Gap of a frustration-free condensate with 4 modes

N bosons with annihilators a, b, c, d have the Hamiltonian H/N, where H = 3B₁†B₁ + B₂†B₂ + 3B₃†B₃ + B₄†B₄ + 2B₅†B₅ + 2B₆†B₆ and
B₁ = a² − ab
B₂ = a² − b²
B₃ = ac − bc
B₄ = ad − bd
B₅ = 4ad − c²
B₆ = 4bd − c²
Bound the least nonzero level Δ as N → ∞.

All bounds are rounded outwards (lower ones down, upper ones up). The percentage width comes from the printed bounds.

H is a sum of positive terms hᵢⱼ, one for each pair of particles. On monomials in the creation operators it acts by differentiation, and is an integer matrix. It conserves n(c) + 2n(d). Two particles: H = [[8,−3,−2], [−6,3,0], [−2,0,2]] on a²,ab,b²; H = [[3,−3], [−3,3]] on ac,bc; H = [[33,−1,−16], [−1,33,−16], [−8,−8,8]] on ad,bd,c²; and H = 0 on any other pair. So a pair term has norm 40.

Upper bounds. A condensate φ on which every B vanishes has zero energy. Move one boson to an eigenvector of the weighted sum of ∇B∇Bᵀ/|φ|². That state is an eigenstate of H/N up to an error of order 1/√N, so each nonzero eigenvalue x is at least Δ. A search for condensates with low x gave these examples. By amplitudes a:b:c:d,
0:0:0:1 has [[33,−1,0,0], [−1,33,0,0], [0,0,0,0], [0,0,0,0]], x²(x − 32)(x − 34) = 0, so Δ ≤ 32.
1:1:0:0 has [[7,−7,0,0], [−7,7,0,0], [0,0,0,0], [0,0,0,64]]/2, x²(x − 7)(x − 32) = 0, so Δ ≤ 7.
16:16:8:1 has [[2017,−1985,−128,512], [−1985,2017,−128,512], [−128,−128,1024,−4096], [512,512,−4096,16384]]/577, x²(577x − 4002)(577x − 17440) = 0, so Δ ≤ 6.936.
1:1:2:1 has [[52,−20,−32,32], [−20,52,−32,32], [−32,−32,64,−64], [32,32,−64,64]]/7, x²(7x − 72)(7x − 160) = 0, so Δ ≤ 72/7.
1:1:4:4 has [[583,−71,−256,128], [−71,583,−256,128], [−256,−256,256,−128], [128,128,−128,64]]/34, x²(17x − 327)(17x − 416) = 0, so Δ ≤ 327/17.

Lower bounds. H² sums products of pair terms that coincide (≥ 0), share one particle (T) or are disjoint (R ≥ 0). If T + tR ≥ κH for n particles and some fixed t, averaging over the n-subsets of N particles gives T + tR(n − 3)/(N − 3) ≥ κH(N − 2)/(n − 2). For large N the left side is at most H², so Δ ≥ κ/(n − 2). For n = 3, κ is the least generalized eigenvalue away from the zero mode. On the classes of connected states on which H acts:
a³,a²b,ab²,b³: H = [[24,−6,−2,0], [−18,14,−6,−6], [−6,−6,8,0], [0,−2,0,6]], T = [[438,−150,−8,36], [−450,212,−42,−60], [−24,−42,50,0], [36,−20,0,24]], 5κ³ − 148κ² + 1067κ − 2112 = 0, κ = 3.3939
a²c,abc,b²c: H = [[14,−6,−2], [−12,9,−6], [−2,−3,8]], T = [[150,−81,12], [−162,108,−54], [12,−27,42]], κ² − 17κ + 57 = 0, κ = (17 − √61)/2
a²d,abd,ac²,b²d,bc²: H = [[74,−4,−16,−2,0], [−8,69,−16,−2,−16], [−16,−8,14,0,−6], [−2,−1,0,68,−16], [0,−8,−6,−16,14]], T = [[3246,−471,−704,−256,192], [−942,2588,−464,−138,−560], [−704,−232,260,144,−4], [−256,−69,144,2442,−656], [192,−280,−4,−656,260]], (κ − 32)(2773κ³ − 240005κ² + 5322957κ − 8638694) = 0, κ = 1.7597
acd,bcd,c³: H = [[36,−4,−48], [−4,36,−48], [−8,−8,24]], T = [[460,52,−768], [52,460,−768], [−128,−128,384]], (5κ − 51)(κ − 16) = 0, κ = 51/5
ad²,bd²,c²d: H = [[66,−2,−16], [−2,66,−16], [−16,−16,8]], T = [[2180,−132,−512], [−132,2180,−512], [−512,−512,256]], (κ − 32)(κ − 34) = 0, κ = 32
So Δ ≥ 1.75.
For n = 4, t = 1, κ is the least generalized eigenvalue away from the zero mode. On the worst classes of connected states on which H acts:
a⁴,a³b,a²b²,ab³,b⁴: H = [[48,−9,−2,0,0], [−36,33,−12,−6,0], [−12,−18,22,−9,−12], [0,−6,−6,15,0], [0,0,−2,0,12]], T + R = [[2136,−594,−12,72,24], [−2376,1326,−432,−120,144], [−72,−648,600,−162,−288], [288,−120,−108,210,0], [24,36,−48,0,120]], 53κ⁴ − 5222κ³ + 165176κ² − 1984824κ + 7863408 = 0, κ = 8.478
a³c,a²bc,ab²c,b³c: H = [[33,−9,−2,0], [−27,23,−12,−6], [−6,−12,17,−9], [0,−2,−3,15]], T + R = [[1032,−396,28,72], [−1188,734,−318,−60], [84,−318,356,−198], [72,−20,−66,186]], 136κ³ − 8927κ² + 171514κ − 958656 = 0, κ = 10.01
a³d,a²bd,a²c²,ab²d,abc²,b³d,b²c²: H = [[123,−7,−16,−2,0,0,0], [−21,113,−16,−8,−16,−6,0], [−24,−8,28,0,−9,0,−2], [−6,−8,0,107,−16,−3,−16], [0,−16,−18,−16,23,0,−12], [0,−2,0,−1,0,105,−16], [0,0,−2,−8,−6,−24,22]], T + R = [[11760,−1504,−1664,−384,288,48,64], [−4512,9582,−992,−1526,−1264,−1224,448], [−2496,−496,984,272,−250,96,28], [−1152,−1526,544,8196,−1216,−426,−1184], [864,−1264,−500,−1216,856,432,−188], [48,−408,64,−142,144,7746,−1376], [96,224,28,−592,−94,−2064,672]], κ = 9.373
a²cd,abcd,ac³,b²cd,bc³: H = [[80,−7,−48,−2,0], [−14,75,−48,−8,−48], [−16,−8,33,0,−9], [−2,−4,0,74,−48], [0,−8,−9,−16,33]], T + R = [[4712,−704,−3168,−232,864], [−1408,4024,−2160,−496,−2448], [−1056,−360,1308,240,−156], [−232,−248,720,3800,−3024], [288,−408,−156,−1008,1308]], κ = 9.625
So Δ ≥ 4.23.

Lower bounds on Δ as n grows. Knabe's version uses only the n-particle gap ε and the pair term's norm, and the other columns are κ/(n − 2):
n | largest matrix | gap ε of H ≥ | Knabe (ε − 40)/(n − 2) | t = 0 | t = 1 | t = 100 | seconds
3 | 5 | 6.213 | none | 1.75 | 1.75 | 1.75 | 0.05
4 | 7 | 12 | none | 3.48 | 4.23 | 6.60 | 0.07
5 | 9 | 19.51 | none | 3.55 | 4.96 | 6.71 | 0.07
7 | 15 | 37.28 | none | 3.63 | 5.84 | 6.81 | 0.1
10 | 26 | 59.01 | 2.37 | 3.70 | 6.27 | 6.869 | 0.2
15 | 51 | 93.92 | 4.14 | 3.77 | 6.52 | 6.891 | 0.4
25 | 126 | 163.4 | 5.36 | 3.83 | 6.70 | 6.912 | 2

So 6.912 ≤ Δ ≤ 6.936, a width of 0.35% of the upper bound. A worst state (uncertified) at n = 25, t = 100 has mean composition 42:42:16:<1%, against 44:44:11:<1% (100% in all before rounding) for the best condensate above.